Γ₈⊗t₂ Jahn–Teller model: which of two sectors lies lower

An electronic quartet is coupled to three degenerate vibrations aᵢ through Hermitian 4×4 matrices with ΓᵢΓₖ + ΓₖΓᵢ = 2δᵢₖ. Their number of quanta, N = Σaᵢ†aᵢ, has no cut-off, and in units of one quantum
H = N + 0.8ΣᵢΓᵢ(aᵢ + aᵢ†).
E₁ is the lowest energy among the states that H connects to a state with no quanta, and E₂ the same for a state of one quantum that ΣΓᵢaᵢ annihilates. Enclose E₂ − E₁.

Bounds are rounded outwards (lower ones down, upper ones up), and pivots are rounded down. Gaps come from the printed numbers.

First sector. With A = ΣΓᵢaᵢ, anticommutation gives AA† + A†A = 2N + 3. So repeated A† generates a chain from N = 0, along which A†A takes the values 0, 3, 2, 5, 4, …. In this chain d(n) = ⟨n|H|n⟩ and β(n) = ⟨n−1|H|n⟩², counting sites from 0.
d(2j) = 2j, β(2j) = 0.64(2j).
d(2j+1) = 2j + 1, β(2j+1) = 0.64(2j+3).
Thus d = 0, 1, 2, 3, 4, 5, 6, 7, … and β = 0, 1.92, 1.28, 3.2, 2.56, 4.48, 3.84, 5.76, ….

Second sector. The other chain is built likewise from N = 1, along which A†A takes the values 0, 5, 2, 7, 4, ….
d(2j) = 2j + 1, β(2j) = 0.64(2j).
d(2j+1) = 2j + 2, β(2j+1) = 0.64(2j+5).
Thus d = 1, 2, 3, 4, 5, 6, 7, 8, … and β = 0, 3.2, 1.28, 4.48, 2.56, 5.76, 3.84, 7.04, ….

In the first sector, ψ = (20, −17, 8, −4, 1) has Σψ² = 770 and Σdψ² = 289 + 128 + 48 + 4 = 469, and the links subtract 2(340√1.92 + 136√1.28 + 32√3.2 + 4√2.56) ≥ 1377.25, so ⟨H⟩ ≤ (469 − 1377.25)/770 ≤ −1.179. For any weight q > 0, a link can lower the energy by at most qψ(n)² + (β/q)ψ(n−1)², by a completed square. So H ≥ diag R, with R(n) = d(n) − q(n) − β(n+1)/q(n+1) and q(0) = 0. In the second sector, q(2j) = 0.8(2j) and q(2j+1) = 0.5(2j+5) give
R(2j) = 2j + 1 − 0.8(2j) − 1.28 = 0.4j − 0.28,
R(2j+1) = 2j + 2 − 0.5(2j+5) − 0.8 = j − 1.3.
Beyond site 4, R(n) ≥ R(5) = 0.7 ≥ x = −0.568, so there the pivots of H − x, eliminated inwards by p(n) = d(n) − x − β(n+1)/p(n+1), are at least q(n). From q(5) = 4.5, rounding down:
p(4): 5.568 − 5.76/4.5 → 4.288
p(3): 4.568 − 2.56/4.288 → 3.97
p(2): 3.568 − 4.48/3.97 → 2.439
p(1): 2.568 − 1.28/2.439 → 2.043
p(0): 1.568 − 3.2/2.043 → 0.001
All are positive, so E₂ ≥ −0.568 > −1.179 ≥ E₁.

Conversely, for E₂, ψ = (20, −17, 8, −4, 1) has Σψ² = 770 and Σdψ² = 400 + 578 + 192 + 64 + 5 = 1239, and the links subtract 2(340√3.2 + 136√1.28 + 32√4.48 + 4√2.56) ≥ 1672.41, so ⟨H⟩ ≤ (1239 − 1672.41)/770 ≤ −0.562. For E₁, q(2j) = 0.625(2j) and q(2j+1) = 0.625(2j+3) give
R(2j) = 2j − 0.625(2j) − 1.024 = 0.75j − 1.024,
R(2j+1) = 2j + 1 − 0.625(2j+3) − 1.024 = 0.75j − 1.899.
Beyond site 4, R(n) ≥ R(5) = −0.399 ≥ x = −1.184, and from q(5) = 4.375:
p(4): 5.184 − 4.48/4.375 → 4.16
p(3): 4.184 − 2.56/4.16 → 3.568
p(2): 3.184 − 3.2/3.568 → 2.287
p(1): 2.184 − 1.28/2.287 → 1.624
p(0): 1.184 − 1.92/1.624 → 0.001
Hence 0.611 ≤ E₂ − E₁ ≤ −0.562 + 1.184 = 0.622.

With more digits, and the two gaps' sum relative to the splitting of about 0.616:
last site kept | E₁ | E₂ | both gaps/splitting | decided | time
1 | [−1.40, −0.97] | [−0.70, −0.35] | 1.3 | yes | 6 ms
2 | [−1.196, −1.121] | [−0.581, −0.499] | 0.25 | yes | 7 ms
3 | [−1.194, −1.171] | [−0.573, −0.555] | 0.067 | yes | 6 ms
4 | [−1.1830, −1.1802] | [−0.5671, −0.5639] | 0.0097 | yes | 6 ms
6 | [−1.182276, −1.182237] | [−0.566066, −0.566019] | 1.4e-4 | yes | 7 ms
So 0.616171 ≤ E₂ − E₁ ≤ 0.616257 from the last row, against 1 without the coupling. The last row's upper states have ⟨N⟩ ≈ 0.635, against ⟨N⟩ ≈ 1.63 (uncertified).

With the couplings scaled by λ:
λ | E₂ − E₁
0.25 | [0.936, 0.937]
0.5 | [0.824, 0.825]
0.75 | [0.716, 0.717]
1 | [0.616, 0.617]
1.25 | [0.524, 0.525]
1.5 | [0.441, 0.442]
2 | [0.303, 0.304]